Two-sided bounds on the ionization energies of SiSe

SiSe has a bond of 2.07 Å, with z pointing from Si to Se. Ĥ is the Coulomb Hamiltonian of 10 electrons (38 more are frozen) in 8 orbitals: 10σ² 11σ² 12σ² 5π⁴ of Hartree–Fock (RHF) in cc-pVTZ, and the 3 virtual combinations closest to the STO-3G space. Its rounded integrals define a finite-basis problem, not the continuum one. Energies are in eV, with totals counted from E(RHF) = −2688.847 Eh. The Fock levels are 10σ −24.42 (79% on Se), 11σ −15.43 (59% on Si), 12σ −10.23 (58% on Si), 5π −9.92 (80% on Se), 6π 3.32 (80% on Si) and 13σ 10.74 (62% on Si). Percentages are uncertified weights of orbitals on atoms and, below, of vectors in excitations i → a of the RHF determinant (only the largest are listed).

ψ is the lowest of 328 ¹A₁ states (in C₂v). Bound the vertical ionization energies I₁ ≤ I₂ ≤ …, counted within each symmetry, to ²B₂ and ²A₁ states of SiSe⁺ in the same orbitals, with trial spaces of up to n + 1 holes and n particles (1h, 2h1p, …) and sharp floors under higher levels. Bounds are rounded outwards. Widths are taken from the printed bounds; other table entries, intermediate steps and diagnostics use unrounded values.

As exceptions, the intervals for I + ε and comparisons between bounds come from the printed numbers. In the tables, the Ritz value θ₁ is an upper bound, and so is rounded up.

A converged Temple bound fixes ψ's energy at −1.5585. Counted from there, Ritz values θ_j are upper bounds on I_j. Let W be the Gram matrix of their residuals, with W₁₁ = σ₁². Let β_m be level m + 1, rounded down after an untimed diagonalization and proved by a Cholesky factorization, so that I_(m+1) ≥ β_m. If θ_m < β_m, the eigenvalues of the m×m matrix θ_j δ_jk − W_jk/√((β_m − θ_j)(β_m − θ_k)) are lower bounds on I₁ to I_m (Lehmann; Temple for m = 1).

²B₂ has 588 states, beginning with 93% 5π hole, 84% 12σ² → 6π, 85% 5π² → 6π and 87% 5π² → 6π, and β₁ = 15.38, β₂ = 15.90 and β₃ = 16.67. The bare 5π hole has θ = 9.917 + 1.559, and 20% of its variance is from 2h1p terms; its largest part is 19% 12σ 5π² → 6π 13σ. At 4h3p, θ₁ = 9.920, θ₂ = 15.440, W₁₁ = 1.007, W₂₂ = 2.358 and |W₁₂| = 0.1040. Temple gives I₁ ≥ 9.920 − 1.007/(15.38 − 9.920) ≈ 9.73. For m = 2 the diagonal is 9.920 − 1.007/5.980 = 9.75 and 15.440 − 2.358/0.460 = 10.31, and the coupling 0.1040/√(5.980×0.460) = 0.0627, so I₁ ≥ 9.74 and I₂ ≥ 10.31.
space | size | ms | θ₁ | σ₁ | I₁ ≥ (m = 1) | I₁ ≥ (m = 2) | I₁ ≥ (m = 3) | I₂ without β₁
1h | 1 | 0.8 | 11.48 | 6.43 | 0.87 | – | – | –
2h1p | 20 | 1 | 11.00 | 5.27 | 4.66 | – | – | ≤ 16.61
3h2p | 117 | 2 | 10.03 | 2.36 | 8.98 | – | −20.33 | [−3.87, 15.95]
4h3p | 320 | 8 | 9.93 | 1.00 | 9.73 | 9.74 | 9.76 | [13.22, 15.45]
5h4p | 506 | 18 | 9.902 | 0.318 | 9.882 | 9.883 | 9.885 | [15.14, 15.40]
6h5p | 578 | 24 | 9.8997 | 0.0444 | 9.8992 | 9.8992 | 9.8993 | [15.3815, 15.3867]
At 3h2p, m = 3 is 29 times looser than Temple.

²A₁ has 616 states, beginning with 88% 12σ hole, 51% 11σ hole, 84% 12σ 5π → 6π and 69% 12σ 5π → 6π, and β₁ = 13.52, β₂ = 14.61 and β₃ = 15.72. The bare 12σ hole has θ = 10.232 + 1.559, and 33% of its variance is from 2h1p terms; its largest part is 22% 12σ 5π² → 6π². At 3h2p, Temple gives I₁ ≥ 9.826 − 2.309²/(13.52 − 9.826) ≈ 8.38.
space | size | ms | θ₁ | σ₁ | I₁ ≥ (m = 1) | I₁ ≥ (m = 2) | I₁ ≥ (m = 3) | I₂ without β₁
1h | 3 | 1 | 11.80 | 6.98 | −16.40 | – | – | ≤ 17.00
2h1p | 26 | 1 | 10.97 | 5.81 | −2.25 | – | −568 | [−16.17, 14.71]
3h2p | 129 | 3 | 9.83 | 2.31 | 8.38 | −0.92 | −3.68 | [8.71, 13.90]
4h3p | 334 | 8 | 9.75 | 1.57 | 9.09 | 9.02 | 9.28 | [12.34, 13.59]
5h4p | 528 | 21 | 9.700 | 0.368 | 9.664 | 9.672 | 9.677 | [13.450, 13.529]
6h5p | 602 | 30 | 9.6981 | 0.112 | 9.6947 | 9.6955 | 9.6959 | [13.5170, 13.5262]
At 5h4p, m = 3 is 1.6 times as tight as Temple. At 3h2p, m = 3 is 9.3 times looser than Temple.

The best bounds, including those from β, compare with Koopmans' theorem (ε is the Fock level, as rounded) as follows, for the distinct tabulated levels enclosed to within 2 eV:
state | largest part | I | width/I | Koopmans' −ε | I + ε
1 ²A₁ | 88% 12σ hole | [9.6959, 9.6981] | 0.023% | 10.23 | [−0.5341, −0.5319]
1 ²B₂ | 93% 5π hole | [9.8993, 9.8997] | 0.0040% | 9.92 | [−0.0207, −0.0203]
2 ²A₁ | 51% 11σ hole | [13.52, 13.5262] | 0.046% | 15.43 | [−1.9100, −1.9038]
2 ²B₂ | 84% 12σ² → 6π | [15.3815, 15.3867] | 0.034% | – | –

So 1 ²A₁ lies at least 0.2012 eV below 1 ²B₂, against Koopmans' order.